Casimir bounds for Fe₁₀Mn₆ as a 16-site fragment of the honeycomb lattice

Sites 1, 3, 6…11, 14, 15 are Fe³⁺ (s = 5/2); sites 2, 4, 5, 12, 13, 16 are Mn²⁺ (s = 5/2). H = Σ J Sᵢ·Sⱼ over 17 bonds (model values, cm⁻¹):
J = 50 on 3–7, 6–10, 7–11, 8–9, 10–14
J = 10 on 1–5, 2–6, 3–4, 4–8, 5–6, 5–9, 8–12, 9–13, 11–12, 13–14, 13–15, 14–16
Bound E₀, the lowest of its 2.8×10¹² energies, by splitting H into solvable pieces.

Bounds are rounded outwards (lower ones down, upper ones up). Gaps, the slack and its shares come from the printed numbers.

If H is a sum of pieces, E₀ is at least the sum of their lowest eigenvalues. S(A) sums the spins on the sites A, so S(A)² = Σ s(s+1) + 2Σ Sᵢ·Sⱼ. Two such spins of sizes a and b, coupled to c (written a ⊗ b → c), have S(A)·S(B) = [c(c+1) − a(a+1) − b(b+1)]/2. Images are under the 4 symmetries generated by (3 11)(4 12) and (1 15)(2 16)(5 13)(6 14).

Minimizing each bond, E₀ ≥ −12×10×(5/2)×(5/2 + 1) − 5×50×(5/2)×(5/2 + 1) = −3237.5. That would need S₅·S(1,6,9) = −3×8.75 = −26.25, below its minimum −21.25.

A star is a site with some of its neighbours. A linear program shares the couplings among stars:
  10 S₆·S(2,5,10) ≥ −10×(5/2)×(15/2 + 1) = −212.5; likewise S₁₄·S(10,13,16)
  10 S₈·S(4,9,12) ≥ −10×(5/2)×(15/2 + 1) = −212.5
  10 S₃·S(4,7) ≥ −10×(5/2)×(5 + 1) = −150; likewise S₁₁·S(7,12)
  10 S₅·S(1,9) ≥ −10×(5/2)×(5 + 1) = −150; likewise S₁₃·S(9,15)
  40 S₇·S(3,11) ≥ −40×(5/2)×(5 + 1) = −600
  40 S₁₀·S(6,14) ≥ −40×(5/2)×(5 + 1) = −600
  40 S₈·S₉ ≥ −40×(5/2)×(5/2 + 1) = −350
Pairs in several pieces get their full J: 40 + 10 = 50 on 3–7, 6–10, 8–9 (and pairs equivalent by symmetry). So E₀ ≥ −2×212.5 − 212.5 − 2×150 − 2×150 − 600 − 600 − 350 = −2787.5.

Any state's mean energy bounds E₀ from above. A collinear state with 2, 3, 5, 8, 10, 11, 13, 16 down satisfies every bond and gives −5×312.5 − 12×62.5 = −2312.5. In a coupled state Sᵢ acts as gᵢS(A) (projection theorem), with g = 1 at first. Joining A to B adds the energy K times the product S(A)·S(B), where K = Σ J gᵢgⱼ over the bonds between them:
  Align S(2,13,16) to 15/2: g = 1/3.
  Align S(3,11) to 5: g = 1/2.
  Align S(4,12) to 5: g = 1/2.
  Align S(6,14) to 5: g = 1/2.
  S(3,11) with S₇, 5 ⊗ 5/2 → 5/2: product (8.75 − 30 − 8.75)/2 = −15, K = 2×50×(1/2) = 50, energy −750; g scales by (30 − 15)/8.75 = 12/7 and −5/7.
  S(2,13,16) with S₁₅, 15/2 ⊗ 5/2 → 5: product (30 − 63.75 − 8.75)/2 = −21.25, K = 10×(1/3) = 10/3, energy −425/6; g scales by (63.75 − 21.25)/30 = 17/12 and −5/12.
  S(2,13,15,16) with S₅, 5 ⊗ 5/2 → 15/2: product (63.75 − 30 − 8.75)/2 = 12.5, K = 0, energy 0; g scales by (30 + 12.5)/63.75 = 2/3 and 1/3.
  S(3,7,11) with S(4,12), 5/2 ⊗ 5 → 5/2: product (8.75 − 8.75 − 30)/2 = −15, K = 2×10×(1/2)×(6/7) = 60/7, energy −900/7; g scales by (8.75 − 15)/8.75 = −5/7 and 12/7.
  S(6,14) with S₁₀, 5 ⊗ 5/2 → 5/2: product (8.75 − 30 − 8.75)/2 = −15, K = 2×50×(1/2) = 50, energy −750; g scales by (30 − 15)/8.75 = 12/7 and −5/7.
  S₁ with S(6,10,14), 5/2 ⊗ 5/2 → 5: product (30 − 8.75 − 8.75)/2 = 6.25, K = 0, energy 0; g scales by 1/2 and 1/2.
  S(1,6,10,14) with S(2,5,13,15,16), 5 ⊗ 15/2 → 5/2: product (8.75 − 30 − 63.75)/2 = −42.5, K = 10×(1/3)×(1/2) + 3×10×(17/54)×(3/7) + 10×(1/3)×(3/7) = 50/7, energy −2125/7; g scales by (30 − 42.5)/8.75 = −10/7 and 17/7.
  S(1,2,5,6,10,13,14,15,16) with S₈, 5/2 ⊗ 5/2 → 5: product (30 − 8.75 − 8.75)/2 = 6.25, K = 0, energy 0; g scales by 1/2 and 1/2.
  S(1,2,5,6,8,10,13,14,15,16) with S(3,4,7,11,12), 5 ⊗ 5/2 → 5/2: product (8.75 − 30 − 8.75)/2 = −15, K = 2×10×(1/2)×(6/7) = 60/7, energy −900/7; g scales by (30 − 15)/8.75 = 12/7 and −5/7.
  S(1…8,10…16) with S₉, 5/2 ⊗ 5/2 → 0: product (0 − 8.75 − 8.75)/2 = −8.75, K = 10×(34/49) + 50×(6/7) + 10×(289/441) = 3550/63, energy −8875/18.
So E₀ ≤ −2×750 − 425/6 − 2×900/7 − 2125/7 − 8875/18 < −2624.6, with S = 0.

method | certified E₀ | relative gap to −2664.5
17 bonds | ≥ −3237.5 | 22%
+ 30 stars | ≥ −2787.5 | 4.6%
+ mixtures of S(A)², S(B)², S(A)·S(B) on pairs, ≤ 6 connected sites, stars or bicliques (0.5 s) | ≥ −2787.5 | 4.6%
SDP, ⟨O†O⟩ ≥ 0 for O linear in the spins (58 moments, <0.1 s) | ≥ −3237.6 | 22%
SDP, O quadratic (2642 moments, 9 s) | ≥ −2668.6 | 0.15%
collinear | ≤ −2312.5 | 13%
coupled | ≤ −2624.6 | 1.5%
matrix-product state (80 multiplets kept, S = 0, 4 s) | ≤ −2664.5 | 0

Uncertified ⟨Sᵢ·Sⱼ⟩, averaged over images, in the matrix-product state (coupled state in brackets): −7.54 (−7.08) on 1–5, −6.69 (−5.73) on 2–6, −6.81 (−6.43) on 3–4, −7.46 (−7.50) on 3–7, −6.22 (−6.43) on 4–8, −6.10 (−5.90) on 5–6, −6.01 (−5.90) on 5–9, −7.40 (−7.50) on 6–10, −7.80 (−7.50) on 8–9. The last split's slack, −2664.5 + 2787.5 = 123, divides among its pieces by how far their means in that state (from unrounded correlations) exceed their minima:
piece | mean | minimum | share with images
40 S₈·S₉ | −312 | −350 | 31%
10 S₅·S(1,9) | −135.5 | −150 | 24%
10 S₆·S(2,5,10) | −202 | −212.5 | 17%
10 S₃·S(4,7) | −142.7 | −150 | 12%
10 S₈·S(4,9,12) | −202.5 | −212.5 | 8%
40 S₁₀·S(6,14) | −592.3 | −600 | 6%
40 S₇·S(3,11) | −597.1 | −600 | 2%